Certifying the spin gap of the cinnamyl radical in the Hubbard model

The molecule is C₉H₉, with the SMILES [CH2]C=Cc1ccccc1. Its nine carbons, numbered in that order, have one π orbital each, and the nine bonds are 1–2–…–9 and 4–9. The Hamiltonian is H = −t Σ hᵢⱼ + U Σ nᵢ↑nᵢ↓, where hᵢⱼ = Σσ (c†ᵢσ cⱼσ + h.c.) hops along a bond. Here t = 1 and U = 4, so energies are in units of t.

For nine π electrons in this finite lattice model, E(S) is the lowest energy with total spin S. Which spin lies lowest, and by how much?

Bounds are rounded outwards (lower ones down, upper ones up). Gaps and percentages come from the rounded numbers.

The Hückel levels are ±2.149, ±1.543, ±1 (twice) and 0, so nine free electrons leave an open shell, with one in the orbital at 0. That level is spanned by 2|1⟩ − 2|3⟩ + |5⟩ − |7⟩ + |9⟩. Atoms 1, 3, 5, 7 and 9 form one sublattice, against four in the other, so Lieb's theorem gives S = 1/2, but not the size of the gap. The table has the first four of the five possible spins.

S | multiplets | free electrons | E(S) ≤ (numerical eigenvector)
1/2 | 8,820 | −11.38 | −5.230
3/2 | 5,760 | −9.38 | −4.411
5/2 | 1,215 | −7.38 | −3.286
7/2 | 80 | −4.30 | −1.890

The trial states suggest Δ = E(3/2) − E(1/2) ≈ 0.819, but a positive lower bound on Δ needs a lower bound on E(3/2) above −5.230. We minimize ⟨H⟩ over moments for which ⟨A†B⟩ is a positive semidefinite matrix, and verify the dual solution in interval arithmetic. The sector enters as ⟨A†Z⟩ = 0 for Z = Σnᵢ − 9 and the total Sᶻ − S and S⁺, which annihilate a multiplet's top state. Moments are averaged over particle–hole conjugation and the symmetry (5↔9, 6↔8). Rung 0 draws A and B from 1, cᵢσ, nᵢ, nᵢ↑nᵢ↓, cᵢ↑cᵢ↓ and the spins Sᵢ, and each later rung adds a family, all together with adjoints, spin-rotated images and i ↔ j.

rung | added | moments | seconds | E(1/2) ≥ | E(3/2) ≥ | Δ ≥ | Δ ≤
0 | – | 204 and 204 | 0.2 | −11.385 | −9.385 | −4.155 | 6.974
1 | nᵢ↓cᵢ↑ on the 9 atoms | 274 and 274 | 0.3 | −5.926 | −5.136 | 0.094 | 1.515
2 | Sᶻᵢcⱼ↑ + S⁻ᵢcⱼ↓ on the 9 bonds | 506 and 506 | 0.8 | −5.537 | −4.680 | 0.550 | 1.126
3 | Sᶻᵢcₖ↑ + S⁻ᵢcₖ↓ on the 10 pairs i, k two bonds apart | 915 and 915 | 2.7 | −5.427 | −4.628 | 0.602 | 1.016
4 | c†ⱼ↓cᵢ↑cᵢ↓ on the 9 bonds | 1375 and 1375 | 6.1 | −5.421 | −4.615 | 0.615 | 1.010
5 | c†c and cc on all 36 pairs (the D, Q and G conditions) | 2426 and 2426 | 29 | −5.379 | −4.534 | 0.696 | 0.968
6 | nᵢcⱼ↑ on the 9 bonds | 2920 and 2920 | 44 | −5.355 | −4.524 | 0.706 | 0.944

Rung 1 is the first to prove Δ > 0, and the last bracket is 29% as wide as the expected gap. For the other spins, rung 1 without the condition on S⁺ gives E(S) ≥ −3.871 for all S ≥ 5/2. So the ground state is a doublet, and these bounds put every other spin at least 0.706 higher. The differences of each rung's two lower bounds, 0.790, 0.857, 0.799, 0.806, 0.845 and 0.831 from rung 1 on, are only estimates. At rung 4, a rotation-invariant mixture with only ⟨S²⟩ ≥ 15/4 has 662 moments and gives E(3/2) ≥ −5.425, a loss of 0.810. Keeping Sᶻ = 3/2 but dropping the condition on S⁺ gives −4.616, a loss of 0.001.

Some uncertified moments at rung 6, beside the symmetry-averaged trial states', are:

moment | S = 1/2, optimum | S = 1/2, trial | S = 3/2, optimum | S = 3/2, trial
⟨Sᶻ₁⟩ | 0.244 | 0.261 | 0.339 | 0.323
⟨Sᶻ₂⟩ | −0.094 | −0.114 | 0.022 | −0.048
⟨Sᶻ₃⟩ | 0.231 | 0.263 | 0.209 | 0.232
⟨Sᶻ₄⟩ | −0.065 | −0.078 | 0.059 | 0.030
⟨Sᶻ₅⟩ | 0.092 | 0.096 | 0.213 | 0.235
⟨Sᶻ₆⟩ | −0.041 | −0.054 | 0.150 | 0.184
⟨Sᶻ₇⟩ | 0.081 | 0.083 | 0.143 | 0.126
⟨h₁₂⟩ | 1.113 | 1.131 | 0.827 | 0.942
⟨h₂₃⟩ | 0.950 | 0.934 | 0.973 | 1.007
⟨h₃₄⟩ | 0.818 | 0.767 | 0.779 | 0.701
⟨h₄₅⟩ | 0.939 | 0.951 | 0.804 | 0.833
⟨h₅₆⟩ | 1.072 | 1.075 | 0.743 | 0.654
⟨h₆₇⟩ | 1.023 | 1.031 | 0.856 | 0.854
electrons per orbital at −1.543 | 1.788 | 1.783 | 1.724 | 1.717
electrons per orbital at −1.000 | 1.713 | 1.718 | 1.412 | 1.411
electrons per orbital at 0.000 | 1.000 | 1.000 | 1.000 | 1.000
electrons per orbital at 1.000 | 0.287 | 0.282 | 0.588 | 0.589
electrons per orbital at 1.543 | 0.212 | 0.217 | 0.276 | 0.283

For other values of U the first rungs give these lower bounds on Δ.

U | E(1/2) ≤ | E(3/2) ≤ | difference | rung 1 | rung 2 | rung 3 | rung 4 | rung 5
1 | −9.365 | −7.698 | 1.667 | 1.363 | 1.546 | 1.553 | 1.561 | 1.648
2 | −7.668 | −6.326 | 1.342 | 0.812 | 1.140 | 1.159 | 1.172 | 1.283
8 | −2.952 | −2.560 | 0.392 | −0.224 | 0.153 | 0.239 | 0.244 | 0.268
16 | −1.533 | −1.338 | 0.195 | −0.148 | 0.040 | 0.114 | 0.115 | 0.123